Bounding an observable with 2-RDM conditions: one C–H σ bond and one Ge=C bond of germene with its H3–C–Ge–H5 dihedral at 85°

Germene (CH₄Ge, SMILES C=[GeH2]), turned about its C–Ge bond so that the dihedral H3–C–Ge–H5 is 85° (from 32°). Bond lengths in Å: C–Ge 1.80; C–H3 1.08. We keep 6 electrons in 6 atom-centred combinations of RHF/def2-SVP orbitals, and freeze the other 36. They are 1 = sp(C→H3), 2 = s(H3), 3 = sp(C→Ge), 4 = sp(Ge→C), 5 = p(C), 6 = p(Ge).

H = Σ h_pq E_pq + ½ Σ (pq|rs)(E_pq E_rs − δ_qr E_ps), where E_pq = a_p†a_q + b_p†b_q, and a and b annihilate up and down electrons. Our bounds are for this finite model, defined by these rounded integrals, with h_pq = h_qp, (pq|rs) = (qp|rs) = (rs|pq) and all others zero. Repulsion integrals under 6 were replaced by their mean field. All energies are in millihartree.
h11 = −2711, h22 = −2049, h33 = −2783, h44 = −1880, h55 = −2453, h66 = −1575, h12 = −398, h13 = −110, h14 = −69, h15 = 8, h16 = 23, h23 = −86, h24 = −75, h25 = 23, h26 = −9, h34 = −400, h35 = 1, h36 = −22, h45 = 1, h46 = 74, h56 = −40
(11|11) = 800, (11|22) = 501, (11|33) = 607, (11|44) = 313, (11|55) = 574, (11|66) = 238, (22|22) = 804, (22|33) = 357, (22|44) = 229, (22|55) = 364, (22|66) = 195, (33|33) = 771, (33|44) = 402, (33|55) = 559, (33|66) = 284, (44|44) = 457, (44|55) = 317, (44|66) = 354, (55|55) = 564, (55|66) = 244, (66|66) = 370
(12|12) = 16, (13|13) = 54, (14|14) = 8, (15|15) = 58, (23|23) = 7, (25|25) = 6, (34|34) = 16, (35|35) = 59, (45|45) = 9, (46|46) = 47
(11|13) = 21, (11|14) = 34, (11|16) = 12, (11|23) = 10, (11|35) = −19, (11|36) = 12, (11|45) = 11, (11|46) = −11, (11|56) = −13, (22|12) = 25, (22|13) = 20, (22|14) = 23, (22|15) = −6, (22|16) = 7, (22|23) = −21, (22|25) = −19, (22|26) = 6, (22|35) = −16, (22|46) = −17, (33|12) = −23, (33|13) = 11, (33|14) = 10, (33|15) = −22, (33|23) = 29, (33|25) = 7, (33|34) = 21, (33|36) = 14, (33|46) = −6, (44|12) = −6, (44|14) = −15, (44|15) = −11, (44|23) = 13, (44|34) = 33, (44|45) = −10, (44|46) = −10, (55|12) = −12, (55|14) = 18, (55|23) = 16, (55|34) = 7, (55|35) = 7, (55|36) = 11, (55|45) = 10, (55|56) = −7, (66|13) = 6, (66|14) = −9, (66|15) = −9, (66|23) = 8, (66|34) = 10, (66|45) = −7, (66|46) = −19
(12|13) = 7, (13|15) = −6, (13|23) = −7, (13|35) = −9, (13|46) = −9, (15|35) = 24, (15|45) = 7, (35|45) = 7, (35|46) = 14, (45|46) = 9

We want two-sided bounds on A = E62, the bond order between s(H3) and p(Ge), in the lowest singlet. Which conditions matter for it? The variational 2-RDM (two-electron reduced density matrix) lower bound, or bootstrap, is a semidefinite program. Its unknowns are the one- and two-body moments (expectation values), and it minimizes ⟨H⟩ under conditions that the true state meets. The moments that it finds, the minimizer, need not be those of any state. They can be taken real, and averaged over spin rotations. We start with the sum rules ⟨N⟩ = 6, ⟨E_pq N⟩ = 6⟨E_pq⟩ and ⟨S²⟩ = 0, and with ⟨O†O⟩ ≥ 0 for every O that removes two electrons (the P condition), adds two (Q) or moves one (G). To bound A, we minimize ⟨A⟩ or ⟨−A⟩ instead, with the ceiling ⟨H⟩ ≤ −9460.21, which is just above the energy of the trial state. At each step we try further conditions, going on to larger ones, up to a limit, if none gains much. We shortlist them by their results, and from that list keep the cheapest that narrows the range at least two thirds as much as the best. Tables also give the gain in the energy bound.

For orbital 1, say, α1 = a1†a1, β1 = b1†b1, α1′ = 1 − α1, n1 = E11, m1 = 2 − n1, q1 = n1 − 1, S1 is its spin, and s1 projects on single occupation. A configuration lists the number of electrons in each orbital. We compare with a trial state, here the lowest singlet eigenvector, at −9460.219. Its main configurations, with their weights rounded down, are 111111 23.4%, 112011 14.1%, 201111 11.4%, 202011 5.9%, 111120 5.8%, 021111 5.7%. Numbers are computed in floating point unless they are called proved. Proved bounds are rounded outwards. Unproved energies and gains can be off by 1 in their last digit, as we round them so that they add up. Working uses the printed numbers, an expectation value given without working uses the unrounded moments, and a 0 may be a small number rounded.

The trial state has ⟨A⟩ = −0.0349. Adding λA to H, made Hermitian, would change its energy by λ⟨A⟩ − ½χλ² to second order, with χ = 0.766 per hartree. So actual states with a small extra energy g can shift ⟨A⟩ by about √(2χg). P, Q and G bound the energy by −9465.561, which is g = 5.351 below the ceiling, and that suggests a range of ±0.0905. Diagonalizing H + λA for all λ shows that actual singlet states within that g shift it by −0.0910 and +0.0902 at most.

Step 1. The range is −0.1265 to 0.0562, a width of 0.1827. We always look at the end that is further from the trial state's value. Here that is the lower end, the minimizer of ⟨A⟩. We show a few of the moments, rounded, in units of 10⁻⁴. We mostly pick ones that differ a lot from the trial state's, or that A or a test below depends on.
moment | meaning | trial state | minimizer
q4q6 | excess electrons in sp(Ge→C) times excess electrons in p(Ge) | −370 | −414
S1·S5 | spin correlation of sp(C→H3) and p(C) | 184 | 138
S2·S6 | spin correlation of s(H3) and p(Ge) | 179 | 119
S3·S4 | spin correlation of sp(C→Ge) and sp(Ge→C) | −4009 | −4110
E51 | an electron from sp(C→H3) to p(C) | 420 | 1262
E62 | an electron from s(H3) to p(Ge) | −349 | −1265
E61q2 | an electron from sp(C→H3) to p(Ge), times excess electrons in s(H3) | 152 | 558
Against the trial state, the minimizer changes the terms of H that move no electrons by −3.31. Among the others, it saves most on moving an electron from sp(C→H3) to p(C) (−6.12).

In the first two steps we search separately for broken equations ⟨[H, E_pq]⟩ = 0, and may reserve a numbered test for one of them, even if other kinds of test promise more. To find the other numbered tests, we scan thousands of simple inequalities at the minimizer, and pick a few that it breaks, favouring short ones with a large estimated gain.

(1) An eigenstate's energy doesn't change to first order when sp(C→H3) is rotated into p(Ge), so ⟨[H, E61]⟩ = 0. We write out the commutator's largest terms, with the moments as plain numbers, and add the others last.
⟨[H, E61]⟩ = ⟨414 E62 + 31 E65 + 562 E61m1 − 344 E61 − 330 E61q5 − 306 E61q2 − 58 E51E65 + …⟩ = 414(−0.1265) + 31(0.8083) + 562(−0.0411) − 344(−0.0601) − 330(−0.0529) − 306(0.0558) − 58(0.1765) + (−15.88) ≈ −55.47, which is impossible.

(2) X = α3 + α4 + α6 − 1 takes integer values, so X(X − 1) ≥ 0.
⟨½X(X − 1)⟩ = ⟨1 − α3 − α4 − α6 + α3α4 + α3α6 + α4α6⟩ = −2, which is impossible. The trial state gives 4.

Erdahl's T1 condition is ⟨O†O + OO†⟩ ≥ 0 for any sum O of products of three annihilators. The three-body terms cancel.
(3) This tests the amplitude for moving an electron from sp(C→Ge) to p(C) with the T1 operators u = a3a4a6, v = a1a2a6 and w = a4a5a6, writing (u,v) for ⟨u†v + vu†⟩.
(u,u) = ⟨α3α4α6 + α3′α4′α6′⟩ = ⟨1 − α3 − α4 − α6 + α3α4 + α3α6 + α4α6⟩ = 10000 − 5844 − 4174 − 4416 + 41 + 2615 + 1775 = −3, which is already impossible
(v,v) = ⟨α1α2α6 + α1′α2′α6′⟩ = ⟨1 − α1 − α2 − α6 + α1α2 + α1α6 + α2α6⟩ = 10000 − 5580 − 4376 − 4416 + 34 + 2421 + 1921 = 4
(w,w) = ⟨α4α5α6 + α4′α5′α6′⟩ = ⟨1 − α4 − α5 − α6 + α4α5 + α4α6 + α5α6⟩ = 10000 − 4174 − 5611 − 4416 + 2375 + 1775 + 101 = 50
(u,v) = ⟨a3†a4†a2a1⟩ = 0
(u,w) = ⟨a5†a3 − a5†a3α4 − a5†a3α6⟩ = 444 − 263 − 169 = 12
(v,w) = ⟨a4†a5†a2a1⟩ = −13
For O = 4u − 2v − w, (O,O) = 16(−3) + 4(4) + 50 − 16(0) − 8(12) + 4(−13) = −130, which is impossible. The trial state gives 71.

T2 is like T1, but for products of a creator followed by two annihilators. T2′ extends T2 by letting each of its two squares add its own single annihilators, on any of the same orbitals, to O. Braces limit O to some orbitals. Three sets in braces give the orbitals for each of O's three factors. Doublet or quartet limits O to that spin. We can ask that a few orbitals have a positive reduced density matrix, with only the electron numbers and spins that the other orbitals can complete. Its higher moments are new unknowns, shared with any other condition on those orbitals. The Brillouin conditions are ⟨[H, E_pq]⟩ = 0, which holds in any eigenstate. The stability condition is ⟨[O†, [H, O]]⟩ ≥ 0 for every combination O of the E_pq, which keeps N and S and so can't lower the energy.
A condition's cost is its number of Lagrange multipliers: one for an equation or inequality, and r(r + 1)/2 for each spin block with r rows, which makes 2034 for P, Q and G.
To search for good orbitals for a type of condition, we estimate the gains of many choices for the end that we look at, solve with up to three of the most promising, and list the best for that end. Other candidates may just take the orbitals of a numbered test. In all we solve with 15 conditions, and list 10.
condition | cost | energy gain | least ⟨A⟩ | greatest ⟨A⟩ | width
(1) alone | 1 | 0.000 | −0.0764 | 0.0062 | 0.0826
(2) alone | 1 | 0.017 | −0.1263 | 0.0561 | 0.1824
(3) with any coefficients | 6 | 0.103 | −0.1254 | 0.0560 | 0.1814
Brillouin conditions | 15 | 0.000 | −0.0592 | −0.0081 | 0.0511
density matrix of {3,4,6} | 105 | 0.223 | −0.1253 | 0.0535 | 0.1788
T1 on {1,2,5,6} | 220 | 0.652 | −0.1214 | 0.0501 | 0.1715
density matrices of {1,2,5}, {1,2,6} and {3,4,6} | 315 | 0.649 | −0.1224 | 0.0491 | 0.1715
quartet T2 on {1,2,3,5,6}†{1,5,6}{2,5,6} | 465 | 1.146 | −0.1162 | 0.0461 | 0.1623
T2′ on {1,2,5}†{1,2}{2,6} | 480 | 0.380 | −0.1241 | 0.0527 | 0.1768
stability condition | 666 | 0.000 | −0.1265 | 0.0562 | 0.1827
The Brillouin conditions close 0% of the energy gap, but 72% of the range. We keep (1) alone.

Step 2. We look at the lower end, the minimizer of ⟨A⟩.
moment | meaning | trial state | minimizer
q5 | excess electrons in p(C) | 1132 | 1445
q6 | excess electrons in p(Ge) | −1138 | −1456
S2·S6 | spin correlation of s(H3) and p(Ge) | 179 | 135
E51 | an electron from sp(C→H3) to p(C) | 420 | 937
E62 | an electron from s(H3) to p(Ge) | −349 | −764

(4) An eigenstate's energy doesn't change to first order when p(C) is rotated into s(H3), so ⟨[H, E25]⟩ = 0.
⟨[H, E25]⟩ = ⟨−402 E51 + 34 E21 − 19 s2 − 188 E52n5 + 9.5 + 420 E52 − 428 E52m2 + …⟩ = −402(0.0937) + 34(0.9634) − 19(0.5837) − 188(0.0525) + 9.5 + 420(0.02) − 428(0.0157) + (−12.47) ≈ −27.16, which is impossible.

(5) This tests the amplitude for moving two electrons from sp(Ge→C) and p(C) to sp(C→H3) and p(Ge) with the T1 operators u = a1a2a6, v = a4a5a6 and w = a2a4a5.
(u,u) = ⟨α1α2α6 + α1′α2′α6′⟩ = ⟨1 − α1 − α2 − α6 + α1α2 + α1α6 + α2α6⟩ = 0
(v,v) = ⟨α4α5α6 + α4′α5′α6′⟩ = ⟨1 − α4 − α5 − α6 + α4α5 + α4α6 + α5α6⟩ = 29
(w,w) = ⟨α2α4α5 + α2′α4′α5′⟩ = ⟨1 − α2 − α4 − α5 + α2α4 + α2α5 + α4α5⟩ = 2400
(u,v) = ⟨a4†a5†a2a1⟩ = −14
(u,w) = ⟨−a1†a6†a5a4⟩ = 139
(v,w) = ⟨−a6†a2 + a6†a2α4 + a6†a2α5⟩ = −47
For O = 18u + 5v − w, (O,O) = 324(0) + 25(29) + 2400 + 180(−14) − 36(139) − 10(−47) = −3929, which is impossible. The trial state gives 1270.

We solve with 17 conditions, and list 9.
condition | cost | energy gain | least ⟨A⟩ | greatest ⟨A⟩ | width
(4) alone | 1 | 0.000 | −0.0683 | −0.0017 | 0.0666
(5) alone | 1 | 0.084 | −0.0756 | 0.0058 | 0.0814
(5) with any coefficients | 6 | 0.092 | −0.0755 | 0.0056 | 0.0811
Brillouin conditions | 15 | 0.000 | −0.0592 | −0.0081 | 0.0511
density matrix of {1,2,6} | 105 | 0.405 | −0.0750 | 0.0042 | 0.0792
T1 on {1,2,5,6} | 220 | 0.652 | −0.0733 | 0.0027 | 0.0760
stability condition | 666 | 0.000 | −0.0764 | 0.0062 | 0.0826
T1 on {1,5}{1,2,3,5}{1,4,5,6} | 673 | 1.873 | −0.0681 | −0.0027 | 0.0654
T2′ on {3,4,5}†{1,2,5}{1,2,5} | 748 | 0.192 | −0.0746 | 0.0052 | 0.0798
We keep the Brillouin conditions.

Step 3. We look at the upper end, the minimizer of ⟨−A⟩.
moment | meaning | trial state | minimizer
s6 | p(Ge) singly occupied | 7520 | 8047
S1·S2 | spin correlation of sp(C→H3) and s(H3) | −4287 | −4413
S1·S6 | spin correlation of sp(C→H3) and p(Ge) | −206 | −385
E62 | an electron from s(H3) to p(Ge) | −349 | −81
E31² | a pair from sp(C→H3) to sp(C→Ge) | −63 | −172

(6) This tests the amplitude for moving two electrons from sp(C→H3) and p(C) to p(Ge) with the T2 operators u = b1†a1a6, v = b2†a2a6 and w = b6†a1a5.
(u,u) = ⟨α1β1′α6 + α1′β1α6′⟩ = ⟨β1 − α1β1 + α1α6 − β1α6⟩ = 5602 − 2640 + 2432 − 2688 = 2706
(v,v) = ⟨α2β2′α6 + α2′β2α6′⟩ = ⟨β2 − α2β2 + α2α6 − β2α6⟩ = 4410 − 1445 + 2089 − 1867 = 3187
(w,w) = ⟨α1α5β6′ + α1′α5′β6⟩ = ⟨β6 + α1α5 − α1β6 − α5β6⟩ = 4538 + 3148 − 2688 − 3993 = 1005
(u,v) = ⟨−a1†b2†b1a2⟩ = −2942
(u,w) = ⟨−a6†b6†b1a5⟩ = 71
(v,w) = 0
For O = 13u + 12v − w, (O,O) = 169(2706) + 144(3187) + 1005 + 312(−2942) − 26(71) − 24(0) = −2503, which is impossible. The trial state gives 3153.

(7) X = α1 + α2 + α6 − 1 takes integer values, so X(X − 1) ≥ 0.
⟨½X(X − 1)⟩ = ⟨1 − α1 − α2 − α6 + α1α2 + α1α6 + α2α6⟩ = 10000 − 5602 − 4410 − 4538 + 24 + 2432 + 2089 = −5, which is impossible. The trial state gives 6.6.

A triangle inequality says that the probabilities of an occupation pattern on three spin orbitals and of its opposite have a nonnegative sum.
We solve with 16 conditions, and list 10. From a long list like this one we also drop some at random, but never the best of all for that end.
condition | cost | energy gain | least ⟨A⟩ | greatest ⟨A⟩ | width
(7) alone | 1 | 0.000 | −0.0592 | −0.0082 | 0.0510
(6) alone | 1 | 0.011 | −0.0592 | −0.0084 | 0.0508
T1 on {3,4,5,6} | 220 | 0.666 | −0.0582 | −0.0097 | 0.0485
quartet T2 on {1,2,5,6} | 300 | 0.860 | −0.0562 | −0.0107 | 0.0455
T2 on {1,2,6}†{1,2}{5,6} | 378 | 0.393 | −0.0586 | −0.0093 | 0.0493
density matrices of {1,2,5}, {1,2,6}, {3,4,5} and {3,4,6} | 420 | 0.764 | −0.0574 | −0.0107 | 0.0467
all triangle inequalities | 440 | 0.019 | −0.0592 | −0.0082 | 0.0510
density matrices of {2,3,4,5} and {3,4,5,6} | 1720 | 1.979 | −0.0532 | −0.0146 | 0.0386
all of T1 | 2695 | 4.299 | −0.0436 | −0.0249 | 0.0187
T2 on {5,6}†{1,2,4,5,6}{2,3,4,5,6} | 2811 | 1.322 | −0.0560 | −0.0114 | 0.0446
We keep all of T1.

Step 4. We look at the upper end, the minimizer of ⟨−A⟩.
moment | meaning | trial state | minimizer
s5 | p(C) singly occupied | 7516 | 7761
s6 | p(Ge) singly occupied | 7520 | 7768
S5·S6 | spin correlation of p(C) and p(Ge) | −5545 | −5722
E42 | an electron from s(H3) to sp(Ge→C) | 216 | 229
E62 | an electron from s(H3) to p(Ge) | −349 | −249

We solve with 18 conditions, and list 9.
condition | cost | energy gain | least ⟨A⟩ | greatest ⟨A⟩ | width
T2′ on {1,2} | 81 | 0.000 | −0.0436 | −0.0249 | 0.0187
density matrix of {1,2,3} | 105 | 0.000 | −0.0436 | −0.0249 | 0.0187
all triangle inequalities | 440 | 0.000 | −0.0436 | −0.0249 | 0.0187
quartet T2 on {1,2,4,5,6} | 1275 | 0.001 | −0.0436 | −0.0249 | 0.0187
density matrices of {1,3,5,6} and {1,4,5,6} | 1720 | 0.260 | −0.0424 | −0.0266 | 0.0158
T2′ on {1,2,3,5} | 2928 | 0.023 | −0.0436 | −0.0250 | 0.0186
quartet T2 | 4095 | 0.172 | −0.0430 | −0.0260 | 0.0170
T2′ on {1,2,6}†{1,2,3,5,6}{1,2,3,5,6} | 4120 | 0.000 | −0.0436 | −0.0250 | 0.0186
T2 on {1,2,4,5,6} | 9150 | 0.006 | −0.0435 | −0.0257 | 0.0178
We keep the density matrices of {1,3,5,6} and {1,4,5,6}.

For comparison, we add whole conditions to P, Q and G in place of ours.
condition | cost | energy gap | width | width with the Brillouin conditions too
all of T1 | 2695 | 1.043 | 0.0809 | 0.0187
all of T2′ | 30201 | 0.124 | 0.0286 | 0.0057

For the conditions that we kept, the Lagrange multipliers write A and −A as constants plus terms with nonnegative expectation values (sum-of-squares certificates, too long to print). Rounding them and the trial state, checking in exact arithmetic and rounding the result outwards proves −0.0425 ≤ ⟨A⟩ ≤ −0.0266.